First hole band in a continuum model of twisted bilayer WSe₂ at 2°, with a 10 meV bias

Take a moiré period of 9.5 nm and a mass of 0.43 mₑ, rounded so that a wave p = (h, j), in reciprocal vectors 60° apart, costs 52|p|² = 52(h² + hj + j²) meV. Summing over g = (1, 0), (−1, 1), (0, −1), and with illustrative couplings, one valley's holes see −42 Σ cos(g·r + 108°) + 5 in layer 1 and −42 Σ cos(g·r − 108°) − 5 in layer 2. Tunnelling out of layer 2 multiplies by −9 Σ exp(iq·r), over q = (−1/3, −1/3), (2/3, −1/3), (−1/3, 2/3). Bloch vector k has p = k + G + K in layer 1 and k + G − K in layer 2, with K = (1/3, 1/3). G is any reciprocal vector. With bands E₁(k) ≤ E₂(k) ≤ …, bound the first one's width W and the gap Δ = min E₂ − max E₁, and test whether the band is topological.

Bounds not marked as approximate are rounded outwards (lower ones down, upper ones up), scaled squared distances up and margins down. Percentages and bounds on W and Δ come from the printed numbers.

The potential is at least −128.3 and the tunnelling at most 27 in norm, so H ≥ 52|p|² − 155.3. Using that on the waves beyond a cutoff, in the Schur complement, gives a lower matrix to set against Ritz's. At Γ and ±K, combine each wave with its turns by 120°, which takes (1, 0) to (−1, 1), and by 240°, weighted by 1, ωᵐ and ω²ᵐ, with ω = exp(2πi/3). H conserves this rotation index m, and the waves with |p|² ≤ 1/3 give these small matrices:

k | m | layer: diagonal entry | size of coupling | lowest level ≤ | with more waves
Γ | 0 | 1: 52/3 + 5 − 42 cos 108° ≈ 35.312; 2: 52/3 − 5 − 42 cos 108° ≈ 25.312 | 18 | 11.631 | [−0.675, −0.674]
Γ | 1 | 1: 52/3 + 5 − 42 cos 228° ≈ 50.437; 2: 52/3 − 5 − 42 cos 228° ≈ 40.437 | 9 | 35.142 | [0.942, 0.943]
Γ | 2 | 1: 52/3 + 5 − 42 cos 348° ≈ −18.749; 2: 52/3 − 5 − 42 cos 348° ≈ −28.749 | 9 | −34.044 | [−55.929, −55.928]
K | 0 | 1: 52/3 + 5 − 42 cos 108° ≈ 35.312; 2: −5 | 9√3 | −10.324 | [−56.449, −56.448]
K | 1 | 1: 52/3 + 5 − 42 cos 348° ≈ −18.7489 | – | −18.748 | [−45.785, −45.784]
K | 2 | 1: 52/3 + 5 − 42 cos 228° ≈ 50.437 | – | 50.437 | [6.075, 6.076]
−K | 0 | 1: 5; 2: 52/3 − 5 − 42 cos 108° ≈ 25.312 | 9√3 | −3.448 | [−46.635, −46.634]
−K | 1 | 2: 52/3 − 5 − 42 cos 348° ≈ −28.7489 | – | −28.748 | [−55.698, −55.697]
−K | 2 | 2: 52/3 − 5 − 42 cos 228° ≈ 40.437 | – | 40.437 | [3.587, 3.588]

In the whole zone |k| ≤ 1/√3, and one lower matrix serves for all levels below −44 if the omitted waves lie higher:

waves | omitted waves at least | upper − lower for E₁ and E₂ at the corners
24 | 52(√(13/3) − 1/√3)² − 155.3 ≈ −38 | up to about 205
42 | 52(√(19/3) − 1/√3)² − 155.3 ≈ 40 | up to about 2.0
72 | 52(√(31/3) − 1/√3)² − 155.3 ≈ 206 | up to about 0.036
108 | 52(√(49/3) − 1/√3)² − 155.3 ≈ 469 | up to about 0.00026

The rotations and a mirror with complex conjugation leave 1/6 of the zone, a triangle with corners Γ = (0, 0), K′ = (2/3, −1/3) and K = (1/3, 1/3) (K′ is equivalent to −K). Cut it into cells, and let μ ≤ E₁ be the lower matrix's least eigenvalue. For any point c, μ − 52|k − c|² is concave in k, so its least value at the corners bounds the whole cell. With rounded entries, four triangles give E₁ ≥ −59.571:

corners | μ there | c | 52 × squared distance to c | least difference
Γ, (1/3, −1/6), (1/6, 1/6) | −55.929, −55.894, −56.142 | (0.17, 0.01) | 1.597, 1.510, 1.250 | −57.526
(1/6, 1/6), (1/3, −1/6), K | −56.142, −55.894, −56.449 | (0.33, 0.09) | 1.042, 3.382, 3.122 | −59.571
(1/3, −1/6), (1/2, 0), K | −55.894, −56.070, −56.449 | (0.33, 0.09) | 3.382, 1.129, 3.122 | −59.571
(1/3, −1/6), K′, (1/2, 0) | −55.894, −55.698, −56.070 | (0.49, −0.15) | 1.427, 1.687, 1.254 | −57.385

From above, freeze each cell's lowest state at its centre. Its energy is convex in k, so the corners prove E₁ ≤ −52.359:

corners | frozen state's energy there
Γ, (1/3, −1/6), (1/6, 1/6) | −54.455, −54.479, −54.628
(1/6, 1/6), (1/3, −1/6), K | −55.693, −52.407, −53.220
(1/3, −1/6), (1/2, 0), K | −52.359, −55.610, −53.266
(1/3, −1/6), K′, (1/2, 0) | −54.419, −54.161, −54.527

E₂ is bounded from below like E₁, after adding to the lower matrix a large multiple of the projector on the centre's lowest state, which has rank one. Conversely, E₁ ≤ −56.44847 at K, E₁ ≥ −55.69702 at −K and E₂ ≤ −46.63434 at −K, so Δ ≤ 9.06268 and W ≥ 0.75145. The slack is the distance to that, as a share of it. Now bisect the worst cell repeatedly, each half keeping its parent's bound if that is better. Here the corner values and distances aren't rounded.

triangles, at most | min E₁ ≥ | max E₁ ≤ | min E₂ ≥ | W ≤ | slack | time
4 | −59.427 | −52.359 | −49.192 | 7.068 | 841% | 0.3 s
16 | −57.067 | −54.973 | −46.900 | 2.094 | 179% | 1.4 s
64 | −56.453 | −55.660 | −46.635 | 0.793 | 5.5% | 6.0 s
256 | −56.44854 | −55.69683 | −46.63443 | 0.75171 | 0.035% | 16 s

So 0.75145 ≤ W ≤ 0.75171 and 9.06240 ≤ Δ ≤ 9.06268 meV. The band is isolated, with Δ/W ≥ 12, and has m = 2, 0 and 1 at Γ, K and −K. Up to sign, their sum is the Chern number modulo 3, so that is a multiple of 3, perhaps zero.

As the bias (half of which is added to layer 1, and half taken from the last layer) varies from its 10 meV, these are the lowest state's m and the least margin by which it lies below the next:

bias | Γ | K | −K
0 | 2, by 3.3 | 0, by 0.79 | 0, by 0.79
5 | 2, by 5.9 | 0, by 5.7 | 1, by 4.1
15 | 2, by 15 | 0, by 15 | 1, by 13
40 | 2, by 39 | 0, by 40 | 1, by 38
80 | 2, by 58 | 0, by 66 | 1, by 57

So bands 1 and 2 touch at −K between 0 and 5.